Rydberg blockade on an 11-site fragment of the body-centred cubic lattice, at detuning Δ = 1

Among 11 atoms, the blockaded pairs are 1–3, 1–4, 2–3, 2–4, 3–5, 3–6, 4–6, 5–7, 7–8, 7–9, 7–10, 8–11, 9–11, 10–11. No such pair may be doubly excited. In units of half the Rabi frequency, H = −Σ σˣᵢ − Δk on the allowed configurations, where k counts excited atoms and Δ = 1. Bound the lowest energy E₀.

Bounds, including those on Hψ/ψ, ⟨k⟩ and the cliques' levels, are rounded outwards (lower ones down, upper ones up). Widths come from the printed bounds.

Keeping the blockade only inside the cliques {1,3}, {2}, {4,6}, {5,7}, {8,11}, {9}, {10} enlarges the space, which can only lower the energy. Each clique is then a superatom whose drive grows as √size, with lowest level −(1 + √(1 + 4×2))/2 = −2 and −(1 + √(1 + 4×1))/2 > −1.619, so E₀ ≥ −4×2 − 3×1.619 = −12.857.

Off-diagonal elements are ≤ 0, so E₀ ≥ min Hψ/ψ for any ψ > 0 (Barta). The N(k) configurations with k excitations leave at most F(k) atoms free to be excited. Take ψ = 1.18ᵏ. Then Hψ/ψ (last column) is lowest for an excited set that leaves the most free:
k | N | such a set | its free atoms | F | −k/1.18 − k − 1.18F ≥
0 | 1 | {} | {1…11} | 11 | −12.98
1 | 11 | {1} | {2,5…11} | 8 | −11.29
2 | 41 | {1,2} | {5…11} | 7 | −11.96
3 | 64 | {1,2,6} | {5,7…11} | 6 | −12.63
4 | 52 | {1,2,5,6} | {8,9,10,11} | 4 | −12.11
5 | 25 | {1,2,5,6,8} | {9,10} | 2 | −11.6
6 | 7 | {1,2,5,6,8,9} | {10} | 1 | −12.27
7 | 1 | {1,2,5,6,8,9,10} | {} | 0 | −12.94
So this ψ gives E₀ ≥ −12.98. From above, ψ = 1.9ᵏ weights the rows by N×3.61ᵏ ≈ 1, 39.7, 534, 3011, 8831, 15,328, 15,493, 7990. The unrounded weights give ⟨k⟩ ≥ 5.289, so E₀ ≤ −(1 + 2/1.9)⟨k⟩ ≤ −10.85.

Now let ψ be any function of k. Barta gives E₀ ≥ −12.08 if every ratio r(k) = ψ(k+1)/ψ(k) has F(k)r(k) ≤ 12.08 − k − k/r(k−1). Rounding each down:
  r(0) = 12.08/11 → 1.098
  r(1) = (12.08 − 1 − 1/1.098)/8 → 1.271
  r(2) = (12.08 − 2 − 2/1.271)/7 → 1.215
  r(3) = (12.08 − 3 − 3/1.215)/6 → 1.101
  r(4) = (12.08 − 4 − 4/1.101)/4 → 1.111
  r(5) = (12.08 − 5 − 5/1.111)/2 → 1.289
  r(6) = (12.08 − 6 − 6/1.289)/1 → 1.425
and finally 12.08 − 7 − 7/1.425 ≈ 0.17 ≥ 0. This is a tridiagonal eigenproblem with squared off-diagonals (k+1)F(k) = 11, 16, 21, 24, 20, 12, 7. Rayleigh's upper bound replaces F(k) by its mean (k+1)N(k+1)/N(k), giving 11, 2²×41/11 ≈ 14.9, 3²×64/41 ≈ 14.0, 4²×52/64 ≈ 13.0, 5²×25/52 ≈ 12.0, 6²×7/25 ≈ 10.1, 7²×1/7 ≈ 7.00.

Or each excited atom brings its own factor:
atoms | neighbours | factor | true occupation ≈
1, 2, 6, 8, 9, 10 | 1: {3,4} | 1.42 | 0.72
5 | 5: {3,7} | 1.42 | 0.72
4, 11 | 4: {1,2,6} | 0.5 | 0.002
3, 7 | 3: {1,2,5,6} | 0.5 | 0.0004
Of the 202 configurations, none is worse than the first of these three:
  {3,4,7,11} excited, none free: −4 − 4/0.5 ≥ −12.000
  none excited, all free: −7×1.42 − 4×0.5 ≥ −11.940
  {1,2,5,6,8,9,10} excited, none free: −7 − 7/1.42 ≥ −11.930
So E₀ ≥ −12.000, against −12.98 with one factor.

Barta's and Rayleigh's bounds, each optimized separately, with parameters counted after symmetry and widths relative to the 4.341 that driving provably gains below −7:
  ψ(k), from the two tridiagonal eigenvalues (7 parameters): [−12.0704, −10.8686], 28%
  a factor per excited atom (4 parameters): [−11.9383, −11.3400], 14%
  × a function of k (10 parameters): [−11.5825, −11.3402], 5.6%
  × a factor per free atom (14 parameters): [−11.3558, −11.3409], 0.34%
  × second-neighbour pair factors (16 parameters): [−11.3443, −11.3410], 0.076%
  eigenvector (all 202 configurations): [−11.3411, −11.3410]

Elsewhere ψ(k) gives [−2.41, −2.32] at Δ = −4, [−8.22, −6.72] at Δ = 0, [−17.15, −16.65] at Δ = 2 and [−140.35, −140.34] at Δ = 20. For large Δ the ends approach −7Δ − 7/Δ and −7Δ − 7.00/Δ.